Building the Kantorovich potential of five electrons on 8 sites of a simple cubic lattice

A finite lattice model has five electrons, at most two per site. The sites are A (1,1,0), B (2,1,0), C (0,0,1), D (1,0,1), E (2,0,1), F (0,1,1), G (1,1,1), H (2,1,1). The screened pair energy 120 exp(−r/3)/r is rounded to w = 86, 53, 39, 31, 25, 22 at squared distances r² = 1, 2, 3, 4, 5, 6. A pair on one site has w = 130. The mean occupations are ρ = A 0.4, B 0.5, C 0.35, D 0.7, E 1.55, F 0.3, G 0.5, H 0.7. A plan is a mixture of configurations (lists of occupied sites) with these means, and V is the least mean repulsion of any plan. No quantum state with these occupations has less.

The pair energies are
    A   B   C   D   E   F   G   H
A 130  86  39  53  39  53  86  53
B     130  22  39  53  25  53  86
C         130  86  31  86  53  25
D             130  86  53  86  53
E                 130  25  53  86
F                     130  86  31
G                         130  86
H                             130

Given any potential u on the sites, call a configuration's repulsion minus its sum of u its net energy. If c is the lowest of the 504 net energies, averaging gives V ≥ c + Σ u_i ρ_i. Start from u = 0. The lowest configuration is ABCEF, so V ≥ c = 86 + 39 + 39 + 53 + 22 + 53 + 25 + 31 + 86 + 25 = 459.

If every lowest configuration has at most k electrons in a set S, but ρ(S) > k, raising u on S by δ gains δ(ρ(S) − k), until a fuller configuration ties. Each step scans many sets for an S with a large gain. It lists the configurations that are lowest, then one that ties with them soonest and its present net energy. A site written twice counts double, and is raised by 2δ.
1. S = ABDEGH has ρ = 4.35 but gets 3 from ABCEF. ABDEF has 4 there, at 512, so δ = 53. Now u = (53, 53, 0, 53, 53, 0, 53, 53), c = 300, V ≥ 530.55.
2. S = DEGH has ρ = 3.45 but gets at most 2 from ABCEF, ABDEF. ADEFH has 3 there, at 532 − 53 − 53 − 53 − 53 = 320, so δ = 20. Now u = (53, 53, 0, 73, 73, 0, 73, 73), c = 260, V ≥ 559.55.
3. S = DEGH has ρ = 3.45 but gets at most 3 from ABDEF, ADEFH, BCEEG. ADEGH has 4 there, at 681 − 53 − 73 − 73 − 73 − 73 = 336, so δ = 76. Now u = (53, 53, 0, 149, 149, 0, 149, 149), c = 32, V ≥ 593.75.
4. S = DE has ρ = 2.25 but gets 2 from ADEFH, ADEGH, BCEEG, BDEGH. ADDEH has 3 there, at 692 − 53 − 149 − 149 − 149 − 149 = 43, so δ = 11. Now u = (53, 53, 0, 160, 160, 0, 149, 149), c = 10, V ≥ 596.5.
5. S = ABEH has ρ = 3.15 but gets 3 from ADDEH, ADEFH, ADEGH, BCEEG, BDEEG, BDEGH. ADEHH has 4 there, at 692 − 53 − 160 − 160 − 149 − 149 = 21, so δ = 11. Now u = (64, 64, 0, 160, 171, 0, 149, 160), c = −23, V ≥ 598.15.
6. S = CDEFGH has ρ = 4.1 but gets 4 from ADDEH, ADEFH, ADEGH, ADEHH, BCEEG, BDEEG, BDEGH. CEEGH has 5 there, at 634 − 171 − 171 − 149 − 160 = −17, so δ = 6. Now u = (64, 64, 6, 166, 177, 6, 155, 166), c = −47, V ≥ 598.75.
7. S = ABCDEEFH has ρ = 6.05 but gets at most 6 from ADDEH, ADEFH, ADEGH, ADEHH, BCEEG, BDEEG, BDEGH, CEEGH, DEFHH. ADEEH has 7 there, at 711 − 64 − 166 − 177 − 177 − 166 = −39, so δ = 8. Now u = (72, 72, 14, 174, 193, 14, 155, 174), c = −95, V ≥ 599.15.

The lowest configurations can now be mixed into ρ, and such a plan attains the bound:
probability | configuration | repulsion | sum of u
0.35 | BCEEG | 22 + 53 + 53 + 53 + 31 + 31 + 53 + 130 + 53 + 53 = 532 | 627
0.2 | ADEFH | 53 + 39 + 53 + 53 + 86 + 53 + 53 + 25 + 86 + 31 = 532 | 627
0.15 | BDEEG | 39 + 53 + 53 + 53 + 86 + 86 + 86 + 130 + 53 + 53 = 692 | 787
0.1 | ADEHH | 53 + 39 + 53 + 53 + 86 + 53 + 53 + 86 + 86 + 130 = 692 | 787
0.1 | DEFHH | 86 + 53 + 53 + 53 + 25 + 86 + 86 + 31 + 31 + 130 = 634 | 729
0.05 | ADDEH | 53 + 53 + 39 + 53 + 130 + 86 + 53 + 86 + 53 + 86 = 692 | 787
0.05 | ADEEH | 53 + 39 + 39 + 53 + 86 + 86 + 53 + 130 + 86 + 86 = 711 | 806
Hence V = 0.35·532 + 0.2·532 + 0.15·692 + 0.1·692 + 0.1·634 + 0.05·692 + 0.05·711 = 599.15, which is 301.53 below the mean field, ½Σ_ij w_ij ρ_i ρ_j ≈ 900.68. Relative to that 301.53, the gap was 46% initially, 13% after step 2, 0.88% after step 4 and 0.13% after step 6.

A state with this density exceeds V by its mean net energy above c. The next configurations are BDEFH (5 above), ACEEH (8 above), ADEGH (8 above), BDEGH (8 above), DEEFH (8 above) and ADDHH (11 above), which ties with two others. So any state with this density, quantum or classical, whose repulsion is at most 599.65 has at least 90% of its probability on the eight lowest ones.